Delsarte–Yudin and Cohn–Woo three-point bounds for 30 axes on ℝP³ with the logarithmic repulsion −ln r

N = 30 undirected axes in ℝ⁴ act as classical particles. Two at an angle θ have the distance r = sin θ. (As unit quaternions they are orientations of a rigid body, and θ is half the rotation angle.) The energy E sums −ln r over all 435 pairs, and E₀ is its minimum.

Bounds are rounded outwards (lower ones down, upper ones up). The percentages that pairs and triples leave or close come from the printed bounds, and shares of the slack are rounded so that they add up.

With t = cos²θ, a pair has f(t) = −½ ln(1 − t). The zonal polynomials of ℝP³ are P₁ = (4t − 1)/3, P₂ = (16t² − 12t + 1)/5, P₃ = (64t³ − 80t² + 24t − 1)/7, P₄ = (256t⁴ − 448t³ + 240t² − 40t + 1)/9, … By the addition theorem, each structure factor S_k = 1 + (1/15) Σ_pairs P_k(t) is a sum of squares. For h = Σ c_k P_k,
E = 450 c₀ − 15 h(1) + Σ_pairs (f − h) + 15 Σ_(k≥1) c_k S_k,
so E₀ ≥ 450 c₀ − 15 h(1) if h ≤ f and c₁, c₂, … ≥ 0.

Where should h touch f? The uniform moments are ⟨t^j⟩ = 1/4, 1/8, 5/64, 7/128, … If S₁ to S_m vanished, a particle's 29 partners would have Σ t^j = 30⟨t^j⟩ − 1 = 13/2, 11/4, 43/32, 41/64, … up to j = m. Rule m, the Gauss or Radau quadrature for these sums, puts w partners at each root t of a polynomial. As f's derivatives are nonnegative, its Hermite interpolant there is an h ≤ f. Each has c_k ≥ 0, and proves E₀ ≥ 15 Σ w f. The last column is the rule's own 1 + Σ w P_(m+1)(t), which no real configuration can make negative. All entries are calculated from the unrounded t and w.
m | polynomial | t (w) | f(t) | lower bound | S_(m+1)
1 | 58t − 13 | 0.224 (29) | 0.1269 | 55.19 | −4.1
2 | t(26t − 11) | 0 (13.64), 11/26 (15.36) | 0, 0.2750 | 63.38 | −1.6
3 | 32t² − 18t + 1 | 1/16 (18.29), 1/2 (10.71) | 0.03227, 0.3466 | 64.550 | 0.83
At m = 4, the rule has a root outside (0, 1). Rule 3 has S₅ = 3.6, S₆ = −1.3, S₇ = 1.3, S₈ = 1.2, S₉ = 1.5. Imposing S_k ≥ 0 up to k = 16 gives 64.599.

For an explicit h of degree 3, round the nodes to 0.05, 0.05, 0.5, 0.5 (doubled where h is tangent). Calculated unrounded and shown to 5 decimals, f's divided differences are
order 0: 0.02565, 0.02565, 0.34657, 0.34657
order 1: 0.52632, 0.71317, 1
order 2: 0.41523, 0.6374
order 3: 0.4937
h = 0.02565 + 0.52632(t − 0.05) + 0.41523(t − 0.05)² + 0.4937(t − 0.05)²(t − 0.5)
= −0.00025 + 0.51071t + 0.11902t² + 0.4937t³
= 0.18088 + 0.65826 P₁ + 0.23004 P₂ + 0.054 P₃.
Here f − h = (t − 0.05)²(t − 0.5)² f⁽⁴⁾(ξ)/24 ≥ 0, h(1) = 1.12318 and E₀ ≥ 64.54.

Could real particles follow rule 3? Call its shells A, B. The polynomials ℓ_a = Σ ℓ_ak P_k that are 1 on shell a and 0 on the others are 0.5714 − 1.7143 P₁, 0.4286 + 1.7143 P₁. Sums of their products would be uniform averages, so a pair in shell c, at t, would carry 30 Σ ℓ_ak ℓ_bk P_k(t)/n_k − ℓ_a(1)δ_bc − ℓ_b(1)δ_ac triangles with the other sides a and b, where n_k = 1, 9 counts harmonics. The table uses the unrounded t and ℓ.
ab on c | Gram determinant (best signs) | count
AA on A | 0.844 | 9.633
AB on A | 0.463 | 7.653
BB on A | 0.188 | 3.061
AA on B | 0.463 | 13.061
AB on B | 0.188 | 5.224
BB on B | 0.207 | 4.49
The counts aren't all integers.

For three distinct particles x, y, z let u = x·y, v = x·z, p = y·z − uv and q = (1 − u²)(1 − v²). The zonal polynomials of the azimuths about x become Q₀ = 1, Q₁ = p, Q₂ = (3p² − q)/2, Q₃ = (5p³ − 3pq)/2, Q₄ = (35p⁴ − 30p²q + 3q²)/8, Q₅ = (63p⁵ − 70p³q + 15pq²)/8, … Averaged over triples, for i, j of the parity of k, M_k[i, j] = 28⟨u^i v^j Q_k⟩ + ⟨u^(i+j) (1 − u²)^k⟩ is positive semidefinite, by the same addition theorem, and the Gram determinant requires q ≥ p². A semidefinite program adds this up to total degree D, and interval arithmetic verifies its bound.
D | moments | nearest shells t (w) with w > 0.06, uncertified | lower bound | seconds
12 | 33 | 0.01 (6), 0.1 (12.9), 0.51 (10.1) | no gain | 0.8
16 | 63 | 0.003 (4.7), 0.08 (12.1), 0.18 (2.2), 0.51 (10) | 64.608 | 1.0
20 | 107 | …, 0.05 (9.4), 0.14 (6.3), 0.35 (1.2), 0.52 (9), 0.6 (0.2) | 64.6445 | 4.6
24 | 168 | …, 0.04 (7.9), 0.13 (7.7), 0.28 (1.2), 0.5 (6.9), 0.55 (2.6) | 64.6542 | 30

The best of 1000 numerical descents has, numerically, 8 kinds of site, with t from 0 to 0.609. Its verified energy gives 64.6542 ≤ E₀ ≤ 64.7295. Random positions average 84.02, so the correlation energy (the amount that the upper bound saves) is 19.29. Pairs alone leave 0.68% of the correlation energy. Triples close 0% of that at D = 12, 6.9% at D = 16, 34.9% at D = 20 and 42.3% at D = 24, leaving 0.39%.

At D = 20 the gain over pairs (uncertified) falls to 88% without M₀, 38% without M₁, 28% without M₂, 9% without M₃, 55% without M₄ and 58% without M₅. It stays above 95% without q ≥ p². These tests don't cover the other constraints. At D = 24, S₁ to S₇ are 0, 0.00088, 0.0056, 1.2, 2.5, 0.22, 0.29 in the relaxed optimum (where 0 means under 10⁻⁴) and 2.0×10⁻⁵, 0.00030, 0.0051, 1.4, 2.1, 0.25, 0.82 in the trial. On the trial, the certificate's slack comes from M₆ (26%), M₄ (17%), penalized triangles (17%), M₅ (15%), M₃ (15%) and smaller terms (10%). No pair's slack can exceed the gap, so interval bounds on it show that a ground state has every r ≥ 0.2.